The 4dδ level of He⁺ beside an antiproton at R = 8 bohr

An electron in ℝ³ has H = −½Δ − 2/r_A + 1/r_B in atomic units, with A and B fixed 8 apart. In ξ = (r_A+r_B)/8 and η = (r_B−r_A)/8, 4dδ has axial angular momentum m = 2, one node in ξ and no node in η. We enclose the 4dδ eigenvalue E.

Bounds are rounded outwards (lower ones down, upper ones up). Gaps and percentages come from the printed numbers, unless stated otherwise.

At R = 0 the level is the 4d state of charge 1, at −1/32. At large R, 4dδ becomes A's n = 4 parabolic state with n₁ = 1, n₂ = 0, at −1/8.

With E = −(1/32)p², 2r_Ar_B(H−E) splits into
X = −∂(ξ²−1)∂ + 4/(ξ²−1) + p²(ξ²−1) − 8ξ on ξ > 1 and Y = −∂(1−η²)∂ + 4/(1−η²) + p²(1−η²) − 24η on |η| < 1.
Let α be X's second eigenvalue, and β Y's lowest. Both grow with p, and they cancel at the p of 4dδ. So any p and λ with α ≥ λ ≥ −β prove E ≥ −(1/32)p², and the reverse inequalities prove the reverse.

For a lower bound take p = 1.33 and λ = 1.95, and put ν = 8/2p = 400/133 and x = 2.66(ξ−1). Expand in Laguerre functions, f = x e^(−x/2) Σ cₖLₖ⁽²⁾(x), whose squared norms go as the binomials C(k+2,2). X is the diagonal 5.32(k+3/2) − ν(ν−1) − 8, plus D†D with D = x d/dx + x/2 − 267/133, minus 5.32/(x+5.32). D†D is a sum of squares that link neighbouring k. The last term is −1 plus more squares, since f²x/(x+5.32) is the minimum of (f−d)² + xd²/5.32 over a second series d with coefficients dₖ. Dropping the squares that reach k ≥ 3 can only lower X − 1.95. It leaves a diagonal tail ≥ 6.95 and this form, exact in the proof and rounded here:
−9.008c₀² − 11.06c₁² + 9.794c₂² + (1.008c₀ + 3c₁)² + 3(0.007519c₁ + 4c₂)² + (c₀ − d₀)² + 3(c₁ − d₁)² + 6(c₂ − d₂)² + 0.5639(d₀ − d₁)² + 2.256(d₁ − d₂)².
Gaussian elimination, here and below on the exact form, gives the pivots 1.56 (d₀), −7.63 (c₀), 5.63 (d₁), 0.381 (c₁), 3.19 (d₂), 53.6 (c₂). Each negative one counts an eigenvalue under λ, and with one negative pivot, α ≥ 1.95.

On series Σ (2l+1)uₗPₗ⁽²⁾(η) of associated Legendre functions, Y + 1.95 has the form Σ C(l+2,4)[(2l+1)(l²+l−22.05)uₗ² + 24(l+3)(uₗ−uₗ₊₁)² + 1.7689(l+3)(l+4)(uₗ−uₗ₊₂)²/(2l+3)]. Dropping the squares that reach l ≥ 8 leaves a tail ≥ 49.95 and this symmetric 6×6 band matrix:
l | diagonal | to l+1 | to l+2 | pivot
2 | 47.33 | −120 | −7.581 | 47.3
3 | 529.5 | −720 | −41.27 | 225
4 | 3106 | −2520 | −135.1 | 679
5 | 12685 | −6720 | −342.9 | 2294
6 | 40130 | −15120 | – | 17202
7 | 79628 | – | – | 64315
With no negative pivot, β ≥ −1.95 and E ≥ −(1/32)(1.33)² ≥ −0.05528.

For an upper bound keep every square, but set the coefficients with k ≥ 3 or l ≥ 8 to zero, which can only raise α and β. At p = 1.32, λ = 1.9 and ν = 100/33, X − 1.9 gives
−9.132c₀² − 11.56c₁² + 8.565c₂² + (1.030c₀ + 3c₁)² + 3(0.03030c₁ + 4c₂)² + 6(−0.9697c₂)² + (c₀ − d₀)² + 3(c₁ − d₁)² + 6(c₂ − d₂)² + 0.5682(d₀ − d₁)² + 2.273(d₁ − d₂)² + 5.682d₂²,
with pivots 1.57 (d₀), −7.71 (c₀), 5.65 (d₁), −0.0655 (c₁), 37.5 (d₂), 65.7 (c₂), so α < 1.9. Y + 1.9 gives Σ C(l+2,4)[(2l+1)(l²+l−22.1)uₗ² + 24(l+3)(uₗ−uₗ₊₁)² + 1.7424(l+3)(l+4)(uₗ−uₗ₊₂)²/(2l+3)], which is about −83399 at (u₂, u₃, u₄, u₅, u₆, u₇) = (1000, 385, 114, 27, 5, 1). So β < −1.9 and E < −0.05445.

Keeping N Laguerre and L Legendre terms, and tuning p, gives these bounds on E. The spreads are the distances between the two bounds on α, and on β, at the true p.
N | L | α spread | β spread | lower | upper | gap/(−E) | time
0 | 0 | – | – | −0.239 | none | – | 7 ms
3 | 2 | 0.03 | 14 | −0.128 | −0.045 | 152% | 10 ms
3 | 4 | 0.03 | 1 | −0.0589 | −0.0544 | 8.2% | 10 ms
3 | 6 | 0.03 | 0.004 | −0.05487 | −0.05471 | 0.29% | 8 ms
4 | 8 | 0.004 | 4×10⁻⁶ | −0.054753 | −0.054736 | 0.031% | 9 ms
5 | 8 | 0.0006 | 4×10⁻⁶ | −0.0547415 | −0.0547390 | 0.0046% | 7 ms
6 | 8 | 0.0001 | 4×10⁻⁶ | −0.05473994 | −0.05473949 | 0.00082% | 8 ms
8 | 8 | 5×10⁻⁶ | 4×10⁻⁶ | −0.054739627 | −0.054739591 | 6.6×10⁻⁵% | 8 ms
10 | 10 | 3×10⁻⁷ | 1×10⁻⁹ | −0.0547395986 | −0.0547395973 | 2.4×10⁻⁶% | 10 ms
The first row, with no squares, solves 10p + 4/p − 16/p² = 27. With long cuts but one whole group of squares omitted, the bound is −0.139 without 24(1−η) (154% too low), −0.0687 without D†D (26% too low), −0.0596 without p²(1−η²) (8.9% too low) and −0.0563 without the differences of the dₖ (2.9% too low).

Uncertified, the eigenfunctions of X and Y for 4dδ have ⟨ξ⟩ = 2.568, ⟨ξ²⟩ = 8.237, ⟨η⟩ = 0.588 and ⟨η²⟩ = 0.394. So ⟨1/r_A⟩ = (1/4)(2.568 + 0.588)/(8.237 − 0.394) = 0.101, ⟨1/r_B⟩ = (1/4)(2.568 − 0.588)/(8.237 − 0.394) = 0.0631. Their unrounded values give ⟨−½Δ⟩ = 0.0833 and, by the virial theorem, dE/dR = −0.0036.

Changing the number of ξ nodes from 1, cuts that reach a gap of 0.01% before rounding give:
level | ξ, η nodes | p | N | L | E
3dδ | 0, 0 | 1.9 | 3 | 7 | [−0.11744, −0.11742]
4dδ | 1, 0 | 1.3 | 5 | 7 | [−0.054743, −0.054739]
5dδ | 2, 0 | 1.0 | 7 | 7 | [−0.031146, −0.031143]
6dδ | 3, 0 | 0.80 | 9 | 7 | [−0.020004, −0.020002]
7dδ | 4, 0 | 0.67 | 15 | 6 | [−0.013909, −0.013908]
Written as −1/(2(n−δ)²), their midpoints have the quantum defects δ ≈ 0.937, 0.978, 0.993, 1.000 and 1.004.